A rational local energy for a sextic potential in three dimensions

(a) A particle in three dimensions has H = −∇² + V with V = r⁶/4 (ħ²/2m = 1). E₀ is its lowest energy. Bound E₀ by Barta's inequality, with a polynomial factor in the positive function, and by a trial state.
(b) E₀ is its lowest energy with angular momentum ℓ = 1. The rest is as in (a).

Bounds are rounded outwards (lower ones down, upper ones up). Gaps and percentages come from the rounded numbers as printed.

(a) The ground state has no node, so work among radial states. Here ∇²ψ = ψ″ + 2ψ′/r, with weight r².

If ψ > 0 and U = Hψ/ψ, the energy of any gψ is ∫ψ²(g′² + Ug²) with the same weight, so E₀ ≥ inf U.

Take ψ = φ = e^(−r²/2). Then
  ψ′/φ = −r
  ∇²ψ/φ = r² − 3
  U = r⁶/4 − r² + 3
  U − 11/5 = r⁶/4 − r² + 4/5 = (r² − 1)²(r²/4 + 3/16) + (5/16)(r² − 7/5)² ≥ 0
so E₀ ≥ 11/5 = 2.2.

Take ψ = (1 + r²/2)φ with φ = e^(−15r²/16). Then
  ψ′/φ = −15r³/16 − 7r/8
  ∇²ψ/φ = 225r⁴/128 − 195r²/64 − 21/8
  U = (r⁸/8 + r⁶/4 − 225r⁴/128 + 195r²/64 + 21/8)/(1 + r²/2)
  (r² + 2)(U − 21/8) = r⁸/4 + r⁶/2 − 225r⁴/64 + 111r²/32 = r²(r² − 3/2)²(r²/4 + 139/128) + (21/128)r²(r² − 5/2)² ≥ 0
so E₀ ≥ 21/8 = 2.625.

Take ψ = (1 + 11r²/15 + r⁴/3)φ with φ = e^(−13r²/10). Then
  ψ′/φ = −13r⁵/15 − 43r³/75 − 17r/15
  ∇²ψ/φ = 169r⁶/75 − 572r⁴/125 + 2r²/25 − 17/5
  U = (r¹⁰/12 + 11r⁸/60 − 601r⁶/300 + 572r⁴/125 − 2r²/25 + 17/5)/(1 + 11r²/15 + r⁴/3)
  (5r⁴ + 11r² + 15)(U − 29/10) = 5r¹⁰/4 + 11r⁸/4 − 601r⁶/20 + 2707r⁴/50 − 331r²/10 + 15/2 = (r² − 11/6)²[(r² − 1/2)²(5r²/4 + 103/12) + 273811r²/319440 + 497/5808] + 5449r⁶/106480 + 6287r⁴/81675 ≥ 0
so E₀ ≥ 29/10 = 2.9.

Upper bound. The mean energy of any trial state is at least E₀. The state ψ = e^(−ar²/2) has ⟨rⁿ⁺²⟩/⟨rⁿ⟩ = (n + 3)/(2a), and kinetic energy 3a/2. So ⟨H⟩ = 3a/2 + 105/(32a³), which has a minimum near a = 1.60, and a = 3/2 gives E₀ ≤ 9/4 + 35/36 = 29/9 < 3.223.

A more flexible state does better. Take ψ = (1 + 3r²/4)φ with φ = e^(−9r²/8), so that ψ′/φ = −27r³/16 − 3r/4. Averaging over the normalized φ², ⟨rⁿ⁺²⟩/⟨rⁿ⟩ = 2(n + 3)/9, so ⟨r²⟩ = 2/3, ⟨r⁴⟩ = 20/27, ⟨r⁶⟩ = 280/243, ⟨r⁸⟩ = 560/243 and ⟨r¹⁰⟩ = 12320/2187. Then
  norm = ⟨9r⁴/16 + 3r²/2 + 1⟩ = 5/12 + 1 + 1 = 29/12
  kinetic = ⟨729r⁶/256 + 81r⁴/32 + 9r²/16⟩ = 105/32 + 15/8 + 3/8 = 177/32
  potential = ⟨9r¹⁰/64 + 3r⁸/8 + r⁶/4⟩ = 385/486 + 70/81 + 70/243 = 35/18
and E₀ ≤ (177/32 + 35/18)/(29/12) = 2153/696 < 3.094.

So 2.900 ≤ E₀ ≤ 3.094, a gap of 6.3% of the zero-point energy. Numerically (uncertified) E₀ ≈ 3.0679. On the same scale the lower bounds 2.200, 2.625 and 2.900 miss it by 28%, 14% and 5.5%, and the upper bounds 3.223 and 3.094 by 5.1% and 0.85%.

(b) Writing ψ = rYf(r), with Y a spherical harmonic, makes f a radial function in 5 dimensions, with ∇²f = f″ + 4f′/r and weight r⁴.

If f > 0 and U = Hf/f, the energy of any gf is ∫f²(g′² + Ug²) with the same weight, so E₀ ≥ inf U.

Take f = φ = e^(−3r²/4). Then
  f′/φ = −3r/2
  ∇²f/φ = 9r²/4 − 15/2
  U = r⁶/4 − 9r²/4 + 15/2
  U − 29/6 = r⁶/4 − 9r²/4 + 8/3 = (1/4)r²(r² − 2)² + (r² − 13/8)² + 5/192 ≥ 0
so E₀ ≥ 29/6 > 4.833.

Take f = (1 + 2r²/5)φ with φ = e^(−r²). Then
  f′/φ = −4r³/5 − 6r/5
  ∇²f/φ = 8r⁴/5 − 16r²/5 − 6
  U = (r⁸/10 + r⁶/4 − 8r⁴/5 + 16r²/5 + 6)/(1 + 2r²/5)
  (2r² + 5)(U − 21/4) = r⁸/2 + 5r⁶/4 − 8r⁴ + 11r²/2 + 15/4 = r²(r² − 7/4)²(r²/2 + 3) + (31/32)(r² − 59/31)² + 239/992 ≥ 0
so E₀ ≥ 21/4 = 5.25.

Take f = (1 + 2r²/3 + 2r⁴/5)φ with φ = e^(−17r²/12). Then
  f′/φ = −17r⁵/15 − 13r³/45 − 3r/2
  ∇²f/φ = 289r⁶/90 − 2533r⁴/270 + 401r²/180 − 15/2
  U = (r¹⁰/10 + r⁸/6 − 533r⁶/180 + 2533r⁴/270 − 401r²/180 + 15/2)/(1 + 2r²/3 + 2r⁴/5)
  (6r⁴ + 10r² + 15)(U − 23/4) = 3r¹⁰/2 + 5r⁸/2 − 533r⁶/12 + 956r⁴/9 − 1091r²/12 + 105/4 = (r² − 3/4)²[(r² − 2)²(3r²/2 + 41/4) + (1/2)(r² − 301/96)² + 2653/6144] + 85r²/1536 + 23/128 ≥ 0
so E₀ ≥ 23/4 = 5.75.

Upper bound. The state f = e^(−ar²/2) has ⟨rⁿ⁺²⟩/⟨rⁿ⟩ = (n + 5)/(2a), and kinetic energy 5a/2. So ⟨H⟩ = 5a/2 + 315/(32a³), which has a minimum near a = 1.85, and a = 2 gives E₀ ≤ 5 + 315/256 = 1595/256 < 6.231.

A more flexible state does better. Take f = (1 + r²)φ with φ = e^(−5r²/4), so that f′/φ = −5r³/2 − r/2. Averaging over the normalized φ², ⟨rⁿ⁺²⟩/⟨rⁿ⟩ = (n + 5)/5, so ⟨r²⟩ = 1, ⟨r⁴⟩ = 7/5, ⟨r⁶⟩ = 63/25, ⟨r⁸⟩ = 693/125 and ⟨r¹⁰⟩ = 9009/625. Then
  norm = ⟨r⁴ + 2r² + 1⟩ = 7/5 + 2 + 1 = 22/5
  kinetic = ⟨25r⁶/4 + 5r⁴/2 + r²/4⟩ = 63/4 + 7/2 + 1/4 = 39/2
  potential = ⟨r¹⁰/4 + r⁸/2 + r⁶/4⟩ = 9009/2500 + 693/250 + 63/100 = 8757/1250
and E₀ ≤ (39/2 + 8757/1250)/(22/5) = 753/125 = 6.024.

So 5.750 ≤ E₀ ≤ 6.024, a gap of 4.6% of the height above the bottom of the well. Numerically (uncertified) E₀ ≈ 5.9860. On the same scale the lower bounds 4.833, 5.250 and 5.750 miss it by 19%, 12% and 3.9%, and the upper bounds 6.231 and 6.024 by 4.1% and 0.63%.